Excited levels of a sum of two powers, bounded by tangent power laws

In the continuum in three dimensions, H = −∇² + V(r) (ħ = 1, mass ½), with V(r) = r² + r^(3/2). A level (n,ℓ) has n radial nodes and angular momentum ℓ. Bound (0,5), (1,4), (2,2), (2,3), (4,0), (1,5), (0,8), (0,12) and (8,1), with errors relative to each level's kinetic energy.

Bounds are rounded outwards (lower ones down, upper ones up). Errors and gaps come from the printed numbers.

Here V′ = 1.5√r + 2r is positive, and V″ = 0.75/√r + 2. If V is a convex function of h(r), each tangent c + a h lies below V and bounds every level from below, by min–max. Concavity gives upper bounds. Any contact radius t is valid. The tables round the best t, and give the tangent's a and c, the level in the potential a h, and the bound that results. Errors are measured from the middle of the node count's intervals, in the last table.

For h = −1/r, rV″ + 2V′ = 3.75√r + 6r is positive, so V is convex in h. Then a = 1.5t^(5/2) + 2t³ and c = 2.5t^(3/2) + 3t². The Coulomb levels give E ≥ c − 0.25a²/N², with N = n + ℓ + 1. This is best where t³V′ = 1.5t^(7/2) + 2t⁴ equals 2N².
level | N | t | a | c | level of a h | lower | error
(0,5) | 6 | 2.2 | 32.064 | 22.678 | −7.140 | 15.53 | 15%
(1,4) | 6 | 2.2 | 32.064 | 22.678 | −7.140 | 15.53 | 39%
(2,2) | 5 | 2 | 24.485 | 19.071 | −5.995 | 13.07 | 66%
(2,3) | 6 | 2.2 | 32.06 | 22.68 | −7.14 | 15.5 | 58%
(4,0) | 5 | 2 | 24.49 | 19.07 | −6.00 | 13.0 | 95%
(1,5) | 7 | 2.4 | 41.03 | 26.58 | −8.59 | 17.9 | 35%
(0,8) | 9 | 2.7 | 57.334 | 32.96 | −10.15 | 22.8 | 10%
(0,12) | 13 | 3.3 | 101.548 | 47.66 | −15.25 | 32.4 | 7.2%
(8,1) | 10 | 2.9 | 70.26 | 37.58 | −12.34 | 25.2 | 92%

For h = r², rV″ − V′ = −0.75√r is negative, so V is concave in h. Then a = 0.75/√t + 1 and c = 0.25t^(3/2). The oscillator gives E ≤ c + M√a, with M = 4n + 2ℓ + 3. This is best where t³V′ = 1.5t^(7/2) + 2t⁴ equals 0.5M².
level | M | t | a | c | level of a h | upper | error
(0,5) | 13 | 2.3 | 1.49454 | 0.8720 | 15.8927 | 16.765 | 0.63%
(1,4) | 15 | 2.5 | 1.4743 | 0.988 | 18.213 | 19.21 | 1.6%
(2,2) | 15 | 2.5 | 1.4743 | 0.988 | 18.213 | 19.21 | 2.4%
(2,3) | 17 | 2.7 | 1.4564 | 1.109 | 20.516 | 21.63 | 2.1%
(4,0) | 19 | 2.8 | 1.4482 | 1.171 | 22.865 | 24.04 | 2.7%
(1,5) | 17 | 2.7 | 1.4564 | 1.109 | 20.516 | 21.63 | 1.4%
(0,8) | 19 | 2.8 | 1.44821 | 1.1713 | 22.8649 | 24.037 | 0.41%
(0,12) | 27 | 3.4 | 1.4067446 | 1.56732 | 32.02369 | 33.592 | 0.28%
(8,1) | 37 | 4 | 1.3750 | 2.000 | 43.386 | 45.39 | 2.3%

For h = r^(3/2), rV″ − V′/2 = r is positive, so V is convex in h. Then a = 1 + 4√t/3 and c = −t²/3. By scaling, E ≥ c + ε a^(4/7), where ε is a node-count bound for −∇² + r^(3/2).
level | ε | t | a | c | level of a h | lower | error
(0,5) | 9.7662 | 2.3 | 3.0221 | −1.763333 | 18.373327 | 16.60 | 1.4%
(1,4) | 10.909 | 2.5 | 3.1082 | −2.083 | 20.855 | 18.77 | 3.3%
(2,2) | 10.796 | 2.4 | 3.0656 | −1.920 | 20.477 | 18.55 | 4.9%
(2,3) | 12.051 | 2.6 | 3.1499 | −2.253 | 23.215 | 20.96 | 4.5%
(4,0) | 13.141 | 2.7 | 3.1909 | −2.430 | 25.502 | 23.07 | 5.9%
(1,5) | 12.171 | 2.6 | 3.1499 | −2.253 | 23.446 | 21.19 | 2.9%
(0,8) | 13.555 | 2.8 | 3.2311 | −2.613 | 26.495 | 23.88 | 0.96%
(0,12) | 18.351 | 3.4 | 3.45855 | −3.853 | 37.291 | 33.43 | 0.74%
(8,1) | 23.277 | 3.9 | 3.633 | −5.07 | 48.65 | 43.5 | 6.4%

A validated node count gives the true levels. They are shown with the gap between the best bounds above, the uncertified kinetic energy and mean radius, and the local power 1 + rV″/V′ there:
level | E between | envelope gap | ⟨T⟩ | ⟨r⟩ | power
(0,5) | 16.7146 and 16.7147 | 2.1% | 7.93 | 2.26 | 1.83
(1,4) | 19.0647 and 19.0648 | 4.9% | 9.06 | 2.37 | 1.84
(2,2) | 18.9935 and 18.9936 | 7.3% | 9.03 | 2.30 | 1.83
(2,3) | 21.4161 and 21.4162 | 6.6% | 10.2 | 2.48 | 1.84
(4,0) | 23.735 and 23.736 | 8.6% | 11.3 | 2.55 | 1.84
(1,5) | 21.4900 and 21.4901 | 4.3% | 10.2 | 2.54 | 1.84
(0,8) | 23.9899 and 23.9900 | 1.4% | 11.4 | 2.77 | 1.84
(0,12) | 33.5478 and 33.5479 | 1.0% | 16.0 | 3.34 | 1.85
(8,1) | 44.886 and 44.887 | 8.8% | 21.5 | 3.61 | 1.86

Of the eight steps between these levels in order of energy, the envelopes prove (0,5) < (2,2), (1,4) < (2,3), (1,5) < (4,0), (0,8) < (0,12) and (0,12) < (8,1). Convexity in −1/r itself (Baumgartner–Grosse–Martin) puts (1,4) above (0,5) and (2,3) above (1,4), in fact by 2.4 and 2.4. Concavity in r² puts (2,2) below (1,4) and (2,3) below (1,5), in fact by 0.071 and 0.074.